The Neumann gap of a polyomino of 17 squares

· · · · A · · ·
· · · · B C D ·
E · F G H I · ·
J K L · · M N O
· · P · · · Q ·

With ∂ψ/∂n = 0 on the boundary of these 17 unit squares, the continuum −∇² has λ₁ = 0. Bound λ₂. How good are the upper bounds from its area and moments?

Bounds are rounded outwards (lower ones down, upper ones up). Widths and ratios come from the printed bounds.

Let m be the mean of ψ on a square. Over adjacent pairs, Σ(m − m′)² ≤ ∫|∇ψ|², and the variance within the squares is at most ∫|∇ψ|²/π². Adding the variances between and within them gives 1/λ₂ ≤ 1/a + 1/π², where a is the gap of the squares' graph Laplacian.

Dropping CI leaves a tree. Join every pair of squares by its path. By Cauchy–Schwarz, 17/a is at most the largest total length of the paths through one link.

link | smaller side | sizes | each side's summed distances to it | total length
GH | EFGJKLP | 7, 10 | 18, 22 | 7×10 + 10×18 + 7×22 = 404
FG | EFJKLP | 6, 11 | 12, 32 | 6×11 + 11×12 + 6×32 = 390
FL | EJKLP | 5, 12 | 7, 43 | 5×12 + 12×7 + 5×43 = 359
HI | IMNOQ | 5, 12 | 9, 33 | 5×12 + 12×9 + 5×33 = 333
IM | MNOQ | 4, 13 | 5, 45 | 4×13 + 13×5 + 4×45 = 297
BH | ABCD | 4, 13 | 4, 39 | 4×13 + 13×4 + 4×39 = 260
KL | EJK | 3, 14 | 3, 56 | 3×14 + 14×3 + 3×56 = 252
MN | NOQ | 3, 14 | 2, 58 | 3×14 + 14×2 + 3×58 = 244
JK | EJ | 2, 15 | 1, 70 | 2×15 + 15×1 + 2×70 = 185
BC | CD | 2, 15 | 1, 53 | 2×15 + 15×1 + 2×53 = 151
EJ | E | 1, 16 | 0, 85 | 16 + 85 = 101
NO | O | 1, 16 | 0, 73 | 16 + 73 = 89
NQ | Q | 1, 16 | 0, 73 | 16 + 73 = 89
CD | D | 1, 16 | 0, 68 | 16 + 68 = 84
LP | P | 1, 16 | 0, 61 | 16 + 61 = 77
AB | A | 1, 16 | 0, 55 | 16 + 55 = 71

So a ≥ 17/404 and λ₂ ≥ 0.0419. The full Laplacian has the diagonal (1, 3, 3, 1, 1, 2, 2, 3, 3, 2, 2, 3, 2, 3, 1, 1, 1). With 0.0636 taken off it, the pivots are 0.936, 1.87, 2.40, 0.520, 0.936, 1.94, 1.42, 1.48, 0.861, 0.868, 0.785, 0.732, 0.557, 1.14, 0.061, −13.8, 0.00018. Only P's is negative, so a > 0.0636 and λ₂ ≥ 0.0631. From above, try a bilinear ψ with these corner values:

  ·   ·   ·   ·  −7  −7   ·   ·   ·
  ·   ·   ·   ·  −7  −7  −9  −9   ·
 22  22  10   7  −3  −7  −9  −9   ·
 21  20  14   9  −1  −9 −12 −15 −16
 21  19  16  15   · −12 −14 −15 −16
  ·   ·  16  16   ·   · −15 −15   ·

Summed from A to Q, ∫|∇ψ|² = (0 + 64 + 24 + 0 + 16 + 154 + 624 + 232 + 76 + 16 + 132 + 166 + 76 + 34 + 6 + 4 + 4)/6 = 814/3, ∫ψ² = (1764 + 1324 + 2316 + 2916 + 16264 + 3676 + 636 + 1012 + 3118 + 14770 + 10776 + 6640 + 5008 + 7072 + 8652 + 8932 + 7834)/36 = 51355/18 and ∫ψ = 3/4. Without its mean, ψ gives λ₂ ≤ 0.0952. On triangles of diameter h, Crouzeix–Raviart elements with Liu's correction, and conforming linear ones, give these lower and upper bounds:

h | edges | lower | upper | width/upper | time
1 | 119 | 0.0729 | 0.0961 | 24% | 10 ms
1/2 | 442 | 0.0785 | 0.0880 | 11% | 20 ms
1/4 | 1700 | 0.0811 | 0.0849 | 4.5% | 40 ms
1/8 | 6664 | 0.0821 | 0.0837 | 1.9% | 0.3 s (also bounding λ₃ to λ₆)

From the picture's lower left corner, the centroid is (141/34, 75/34), the variances of x and y are 15769/3468 and 4273/3468, and their covariance is 72/289. So x, less its mean, gives λ₂ ≤ 0.220, which is 2.6 times the table's 0.0837. The disc of equal area (Szegő–Weinberger) gives 1.8412²π/17 ≤ 0.627, or 7.5 times.